Delsarte–Yudin bounds for 44 particles on the sphere S⁵ with the Riesz repulsion 1/r^(3/2)

N = 44 classical particles lie on the unit sphere in ℝ⁶, and r is the chord between two. The energy E sums 1/r^(3/2) over all 946 pairs, and E₀ is its minimum.

Bounds are rounded outwards (lower ones down, upper ones up). Gaps come from the printed bounds.

With t = x·y = 1 − r²/2, a pair has f(t) = 1/(2 − 2t)^(3/4). The zonal polynomials of S⁵ are P₁ = t, P₂ = (6t² − 1)/5, P₃ = (8t³ − 3t)/5, P₄ = (80t⁴ − 48t² + 3)/35, P₅ = (24t⁵ − 20t³ + 3t)/7, P₆ = (112t⁶ − 120t⁴ + 30t² − 1)/21, … By the addition theorem, each structure factor S_k = 1 + (1/22) Σ_pairs P_k(t) is a sum of squares. For h = Σ c_k P_k,
E = 968 c₀ − 22 h(1) + Σ_pairs (f − h) + 22 Σ_(k≥1) c_k S_k,
so E₀ ≥ 968 c₀ − 22 h(1) if h ≤ f and c₁, c₂, … ≥ 0.

Where should h touch f? The uniform moments are ⟨t^j⟩ = 0, 1/6, 0, 1/16, 0, 1/32, … If S₁ to S_m vanished, a particle's 43 partners would have Σ t^j = 44⟨t^j⟩ − 1 = −1, 19/3, −1, 7/4, −1, 3/8, … up to j = m. Rule m, the Gauss or Radau quadrature for these sums, puts w partners at each root t of a polynomial. As f's derivatives are nonnegative, its Hermite interpolant there is an h ≤ f. Each has c_k ≥ 0, and proves E₀ ≥ 22 Σ w f. The last column is the rule's own 1 + Σ w P_(m+1)(t), which no real configuration can make negative. All entries are calculated from the unrounded t and w.
m | polynomial | t (w) | f(t) | lower bound | S_(m+1)
1 | 43t + 1 | −0.023 (43) | 0.5844 | 552.8 | −7.6
2 | (t + 1)(63t − 8) | −1 (5.73), 0.127 (37.27) | 0.3536, 0.6584 | 584.3 | −7.4
3 | 111t² + 15t − 16 | −0.453 (19.03), 0.318 (23.97) | 0.4492, 0.7924 | 605.92 | −1.6
4 | (t + 1)(64t² − t − 8) | −1 (1.09), −0.346 (21.28), 0.361 (20.62) | 0.3536, 0.4759, 0.8324 | 608.985 | −0.25
5 | 136t³ + 120t² − 21t − 15 | −0.920 (1.6), −0.328 (21.14), 0.366 (20.26) | 0.3646, 0.4806, 0.8364 | 609.170 | 3.6
At m = 6, the rule has a root outside (−1, 1). Rule 5 has S₇ = 1.0, S₈ = −0.17, S₉ = 0.80, S₁₀ = 1.4, S₁₁ = 1.1.

For an explicit h of degree 5, round the nodes to −0.9, −0.9, −0.35, −0.35, 0.35, 0.35 (doubled where h is tangent). Calculated unrounded and shown to 6 decimals, f's divided differences are
order 0: 0.36742, 0.36742, 0.474763, 0.474763, 0.821377, 0.821377
order 1: 0.145034, 0.19517, 0.263757, 0.495162, 0.947743
order 2: 0.091157, 0.124704, 0.330578, 0.646543
order 3: 0.060993, 0.1647, 0.451379
order 4: 0.082965, 0.229343
order 5: 0.117102
h = 0.36742 + 0.145034(t + 0.9) + 0.091157(t + 0.9)² + 0.060993(t + 0.9)²(t + 0.35) + 0.082965(t + 0.9)²(t + 0.35)² + 0.117102(t + 0.9)²(t + 0.35)²(t − 0.35)
= 0.593245 + 0.441626t + 0.406551t² + 0.422689t³ + 0.334735t⁴ + 0.117102t⁵
= 0.681924 + 0.622091 P₁ + 0.50616 P₂ + 0.325171 P₃ + 0.146447 P₄ + 0.034155 P₅.
Here f − h = (t + 0.9)²(t + 0.35)²(t − 0.35)² f⁽⁶⁾(ξ)/720 ≥ 0, h(1) = 2.31595 and E₀ ≥ 609.15.

Rule 5 violates S₈ ≥ 0. Linear programs go further, with h ≤ f proved in interval arithmetic.
degree | k > 5 held at S_k ≈ 0 | nearest shells t (w) with w ≥ 0.01, uncertified | lower bound | next S_k ≤ −0.002 (k ≤ 20) | seconds
8 | 8 | −0.876 (1.29), −0.327 (21.08), 0.366 (20.24) | 609.174 | – | 0.05

The best of 1000 numerical descents has, numerically, 2 kinds of site (32 + 12). Its pairs lie at t = −1 (×22), −0.408 (×192), −1/3 (×240), 0 (×60), 1/3 (×240), 0.408 (×192), where f = 0.3536, 0.4600, 0.4792, 0.5946, 0.8059, 0.8813 (at the unrounded t). Its verified energy gives 609.174 ≤ E₀ ≤ 609.408. Random positions average 669.84, so the correlation energy (the amount that the upper bound saves) is 60.43. Relative to the correlation energy, the gap is 94% at degree 1, 42% at 2, 5.8% at 3, 0.70% at 4, 0.39% at 5 and 0.39% at 8.

Of the remaining gap of 0.234, Σ (f − h) supplies 73.3% (all shares are uncertified, and from unrounded values). Here the trial's pairs are assigned to the relaxed optimum's nearest shell in t:
r | partners, relaxed | partners, trial | share of gap
1.126 | 20.2 | 19.64 | 38.4%
1.629 | 21.1 | 22.36 | 34.9%
1.937 | 1.29 | 0 | 0%
2.000 | 0.39 | 1 | under 0.1%
The S_k supply 26.7%. Forbidding P_k at degree 8 adds the last column to the relative gap. A 0 means zero within the solvers' tolerance.
k | c_k | relaxed S_k | trial S_k | share of gap | loss
1 | 0.626 | 0 | 0 | 0% | 341%
2 | 0.515 | 0 | 0 | 0% | 86%
3 | 0.337 | 0 | 0 | 0% | 36%
4 | 0.157 | 0 | 0.0096 | 14.3% | 5.3%
5 | 0.0395 | 0 | 0 | 0% | 0.31%
6 | 0 | 3.6 | 3.9 | 0% | 0
7 | 0 | 0.94 | 0 | 0% | 0
8 | 0.00129 | 0 | 1.0 | 12.4% | 0.0073%

No slack term can exceed the gap, so a ground state has every r ≥ 0.68 (by interval bounds on the last f − h; the trial's least is 1.088) and S₁ ≤ 0.234/(22c₁) ≤ 0.017, or |Σx| ≤ 0.87.